Is there a gap in a four-state chain with the moves 10 ↔ 20 and 13 ↔ 32?

Each site of an infinite chain has the states |0⟩, |1⟩, |2⟩, |3⟩, and H = Σhᵢ, where hᵢ acts on 2 consecutive sites as 2P₁ + 3P₂ + P₃, with orthogonal projectors on
P₁: 3|10⟩ − |20⟩
P₂: 2|13⟩ − |32⟩
P₃: |03⟩
Bound Δ, the infimum of the positive spectrum over all finite defects and domain walls between zero-energy states.

All bounds are rounded outwards (lower ones down, upper ones up). The percentage width comes from the printed bounds, as does the percentage after “at least”, which is rounded down.

The moves conserve the counts N(1) + N(2) and N(3). Up to period 3, the repeating patterns on which no term acts are 0, 1, 2, 3, 12, 023, 112, 122 and 123.

Upper bounds. H maps a finite defect in such patterns only to other shapes and positions of it, and any positive level among these is at least Δ (z is the Bloch phase per step, tried at ±1). A search of thousands of defects for low levels gave these examples:
- …111 000… and …111 2 000… form a closed class, which stays in place. On it 5H = [[9,−3], [−3,1]]. Here there is 1 zero mode, and the next level is 2.
- …000 333… cannot move. On it H = 1.
- …111 3 222… only hops, in steps of 1. On it 5H = 15 − 6z − 6z⁻¹. At z = 1 this is 3/5.
- …000 3 222… reaches more than 1000 shapes. Keeping 3, 10, 40, 200, 1000 of them, always adding the narrowest neighbour (widths up to 3, 10, 40, 200, 1000), and minimizing ⟨H²⟩/⟨H⟩, which ignores zero modes, gives Δ ≤ 0.865, 0.5798, 0.571430, 0.571429, 0.571429.

On 3 sites, h₁+h₂ splits the strings on which it acts into connected classes:
003 (and 4 more with this spectrum): 1
010 020 (and 5 more with this spectrum): [[9,−3], [−3,1]]/5, eigenvalues 0, 2
013 032: [[12,−6], [−6,8]]/5, characteristic polynomial 5x² − 20x + 12, eigenvalues (10 − 2√10)/5, (10 + 2√10)/5
103 203: [[14,−3], [−3,6]]/5, eigenvalues 1, 3
113 132 322: [[12,−6,0], [−6,15,−6], [0,−6,3]]/5, eigenvalues 0, 9/5, 21/5
130 310 320: [[12,0,−6], [0,9,−3], [−6,−3,4]]/5, characteristic polynomial x(25x² − 125x + 147), eigenvalues 0, (25 − √37)/10, (25 + √37)/10
131 321 (and 3 more with this spectrum): [[12,−6], [−6,3]]/5, eigenvalues 0, 3

A short certificate, checked exactly, is M = {h₁,h₂} + ΣᵢΣ_P aᵢ(P) g(P) Pᵢ ≥ 0, where h = Σg(P) P:
projector | g | a₁, a₂ | g − Σa
P₁ | 2 | 1/2, 13/14 | 4/7
P₂ | 3 | 36/35, 7/5 | 4/7
P₃ | 1 | 3/7, 0 | 4/7
The anticommutators have total weight 1 at distance 1, as in H², and farther terms commute and have products ≥ 0. So the translates of M add up to at most H² − (4/7)H, and Δ ≥ 4/7. On each class of connected states on which a term acts, M is
003 (and 1 more with this spectrum): 0
010 020 (and 2 more with this spectrum): [[117,−39], [−39,13]]/70, eigenvalues 0, 13/7
013 032: [[588,−504], [−504,432]]/175, eigenvalues 0, 204/35
030 (and 2 more with this spectrum): 3/7
100 200 (and 2 more with this spectrum): [[9,−3], [−3,1]]/10, eigenvalues 0, 1
103 203: [[9,−3], [−3,1]]/2, eigenvalues 0, 5
113 132 322: [[588,−798,252], [−798,1083,−342], [252,−342,108]]/175, eigenvalues 0 (×2), 10.2
130 310 320: [[864,252,−516], [252,585,−321], [−516,−321,365]]/350, characteristic polynomial x(4375x² − 22675x + 21483), eigenvalues 0, 1.25, 3.93
131 321 (and 1 more with this spectrum): [[432,−216], [−216,108]]/175, eigenvalues 0, 108/35
213 232 (and 1 more with this spectrum): [[84,−42], [−42,21]]/25, eigenvalues 0, 21/5

Lower bounds. Let εₘ be the least nonzero level of m consecutive terms with open ends. Terms more than 1 apart commute, so their products are ≥ 0, and ‖h‖ ≤ 3. Squaring the block and adding its translates, as Knabe did, then gives Δ ≥ (mεₘ − 3)/(m − 1), which no length below makes positive. Gosset and Mozgunov's weights j(m + 1 − j) on the terms give (35/32)(ε₅ − 3/7) at m = 5. More flexibly, a semidefinite program makes Σᵢⱼhᵢhⱼ/(m − |i − j|) − γΣhᵢ/m + Y⊗1 − 1⊗Y ≥ 0 on the block, where Y acts on the excited states of m − 1 terms, within each class of strings that they connect. Over all translates Y cancels and only distant products are missing, so H² ≥ γH and Δ ≥ γ.
m | largest matrix | εₘ ≥ | in the class of | Gosset–Mozgunov | unknowns in Y | γ | seconds
2 | 3 | 0.7350 | 013 | none | 3 | 0.571428 | 0.04
3 | 5 | 0.6536 | 0113 | none | – | not run | 0.02
4 | 7 | 0.6182 | 01113 | 0.0216 | – | not run | 0.08
5 | 10 | 0.5999 | 011113 | 0.187 | – | not run | 0.2

What mattered at m = 2. Each version of that inequality is limited by a worst block state (uncertified), whose products at distance 0, 1, … add up to about the best γ, in units of its energy. With Y = 0 it has 77, 23% of its energy on successive terms, whereas Y forces equal shares.
version | % of its energy in the leading parts of h | products by distance | γ
Y = 0 | P₃: 77, P₂: 23 | 1.458, −1.302 | 0.156
full | P₂: 54, P₃: 46 | 2.071, −1.500 | 0.571428

So 4/7 ≤ Δ ≤ 0.571429, a width of under 0.001% of the upper bound. The level ε₅ exceeds Δ by at least 4.9%.